Error bounds on the π population of C2 in 3-cyanopyridine

3-Cyanopyridine, C₆H₄N₂, is the planar ring N–CH–C(CN)–CH–CH–CH, numbered 1 to 6 in that order, with C7–N8 on C3. The ring atoms lie on a circle in the yz plane, with z pointing from its centre to N1 and numbers increasing from +z towards +y, and outside bonds are radial. It has N1–C2 = 1.33, C2–C3 = 1.41, C3–C4 = 1.41, C4–C5 = 1.39, C5–C6 = 1.40, C6–N1 = 1.33, C3–C7 = 1.44, C7–N8 = 1.16 and C–H = 1.09 Å. Ĥ is the Coulomb Hamiltonian of 8 π electrons (46 more are frozen) in 8 orbitals: π₁² π₂² π₃² π₄² of Hartree–Fock (RHF) in cc-pVDZ, and the 4 virtual π combinations closest to the STO-3G space. Its rounded integrals define a finite-basis problem, not the continuum one. Energies are in mEh, with totals counted from E(RHF) = −338.450 Eh. The Fock levels are π₁ −578, π₂ −500 (37% on C7), π₃ −404 (34% on C4), π₄ −367 (26% on C3), π₅ 150 (29% on C6), π₆ 190 (32% on C2), π₇ 335 (30% on C7) and π₈ 452 (23% on C3). Percentages are uncertified weights of orbitals on atoms and, below, of vectors in excitations i → a of the RHF determinant (only the largest are listed).

ψ is the lowest of 1764 ¹A′ states (in Cs), and A is the π population of C2, the number of electrons in its atomic orbital. Operators are projected on these states. Atomic orbitals are the valence STO-3G functions, projected on the active orbitals and Löwdin-orthogonalized. Enclose ⟨A⟩ in ψ from the means E, a and standard deviations σ, Δ of Ĥ, A in trial states φ: configuration interaction truncated by excitation rank. A sharp floor under the second level may be used. Bounds are rounded outwards. Widths are taken from the printed bounds; other table entries, intermediate steps and diagnostics use unrounded values.

As an exception, ratios quoted in the text come from the printed numbers. Bounds on sin θ and the margin after ± are rounded up, and the worst-case cos θ down.

The one-electron matrix of A has the rounded eigenvalues 0 (×7), 1. Filling the unrounded ones from either end with 4 pairs gives A₋ = 0 ≤ A ≤ A₊ = 2. Shell by shell, RHF gives 2×0.1756 (π₁) + 2×0.0106 (π₂) + 2×0.0732 (π₃) + 2×0.1908 (π₄) ≈ 0.90. The determinant's Δ² = 2×0.247² (π₄ → π₆) + 2×0.237² (π₁ → π₆) + 2×0.155² (π₄ → π₈) + 2×0.153² (π₃ → π₆) + 2×0.149² (π₁ → π₈) + 2×0.129² (π₄ → π₅) + … ≈ 0.704², and its σ² = 280² is 7.8% π₃ π₄ → π₅ π₆, 6.6% π₃² → π₆² and 5.6% π₂² → π₇². The second ¹A′ level (29% π₄ → π₆), rounded down, is β = 138. A verified Cholesky factorization of Ĥ − β plus a rank-one term proves that only ψ lies below it (this step needs the whole matrix, and is not timed below).

Write ψ = φ cos θ + χ sin θ, with χ ⊥ φ. Any admixture of levels above β adds to the spread of φ's energy, so (Temple, Eckart) tan θ ≤ σ/(β − E), which for CISD is 107.8/(138 + 88.1): at worst, sin θ = 0.431 and cos θ = 0.9023. If B ⪰ 0 has mean b in φ, Cauchy–Schwarz gives ⟨B⟩ ≥ ⟨ψ|B|φ⟩²/b ≥ (b cos θ − Δ sin θ)²/b for a positive bracket (Weinhold). Here a = 0.926 and Δ = 0.6169. For B = A the bracket is 0.926×0.9023 − 0.6169×0.431 = 0.570, so ⟨A⟩ ≥ 0.570²/0.926 ≈ 0.35. For B = 2 − A the bracket is 1.074×0.9023 − 0.6169×0.431 = 0.703, so ⟨A⟩ ≤ 2 − 0.703²/1.074 ≈ 1.54. Without Δ, the bound a ± (A₊ − A₋) sin θ = 0.926 ± 0.861 is 1.4 times as wide.

The same steps for each trial state, with the milliseconds taken to find it, give:
φ | dimension | ms | E | σ | a | Δ | sin θ ≤ | lower | upper
RHF | 1 | <0.1 | 0.0 | 280 | 0.901 | 0.704 | 0.898 | A₋ | A₊
CISD | 153 | 1 | −88.1 | 108 | 0.926 | 0.617 | 0.431 | 0.35 | 1.54
CISDT | 569 | 17 | −89.4 | 102 | 0.930 | 0.615 | 0.410 | 0.38 | 1.51
CISDTQ | 1195 | 150 | −96.1 | 24.1 | 0.933 | 0.599 | 0.103 | 0.80 | 1.07
CISDTQ5 | 1611 | 350 | −96.2 | 20.6 | 0.933 | 0.599 | 0.0878 | 0.82 | 1.05
CISDTQ56 | 1747 | 470 | −96.4 | 2.21 | 0.933 | 0.599 | 0.00944 | 0.922 | 0.945

The RHF value, 0.9007, is first excluded by CISDTQ56, and that proves that correlation in this space raises ⟨A⟩ by 0.021 to 0.045. The width at CISDTQ56 is 70% of 0.0327, the distance from RHF's 0.9007 to the uncertified true 0.9334.

Diagonalization (uncertified) gives E₀ = −96.38 and ⟨A⟩ = 0.9334, and locates the slack. For some of the trial states, the table compares the bound on sin θ that an exact E₀ would allow with the true value, and then shows what the error χ is made of and how much it changes ⟨A⟩:
φ | E − E₀ | Eckart's √((E − E₀)/(β − E₀)) | true sin θ | χ | cosine of χ and (A − a)φ | linear term, sin 2θ ⟨χ, Aφ⟩ | ⟨A⟩ − a
CISD | 8.3 | 0.19 | 0.086 | 65% quadruples | 0.067 | 0.0071 | 0.0073
CISDT | 7.0 | 0.18 | 0.075 | 85% quadruples | 0.029 | 0.0026 | 0.0030
CISDTQ | 0.25 | 0.033 | 0.011 | 61% 6-fold excitations | 0.023 | 0.00030 | 0.00030
CISDTQ5 | 0.17 | 0.028 | 0.0087 | 95% 6-fold excitations | 0.0070 | 7.3×10⁻⁵ | 8.2×10⁻⁵
CISDTQ56 | 0.0014 | 0.0025 | 0.00065 | 76% 8-fold excitations | 0.0036 | 2.8×10⁻⁶ | 2.8×10⁻⁶

At CISDT, the bound on sin θ is 5.5 times the truth: it allows for an error only 234 above E₀, while the root-mean-square excitation is 1360. For CISDT, (A − a)φ is 91% singles and χ mainly quadruples, and taking the two as parallel overstates the linear term 34-fold.

With CISDTQ56's sin θ ≤ 0.00944, the same quantity at some other places is bounded too:
place | range | RHF | a | Δ | lower | upper
N1 | [0, 2] | 1.138 | 1.105 | 0.593 | 1.093 | 1.117
C3 | [0, 2] | 1.088 | 1.056 | 0.613 | 1.044 | 1.068
C4 | [0, 2] | 0.908 | 0.938 | 0.603 | 0.926 | 0.950
C5 | [0, 2] | 1.025 | 1.006 | 0.605 | 0.994 | 1.018
C6 | [0, 2] | 0.897 | 0.929 | 0.601 | 0.917 | 0.941
C7 | [0, 2] | 0.937 | 0.951 | 0.594 | 0.939 | 0.963
N8 | [0, 2] | 1.107 | 1.082 | 0.577 | 1.071 | 1.094

This proves the order {C6, C2, C4, C7} < C5 < C3 < {N8, N1}.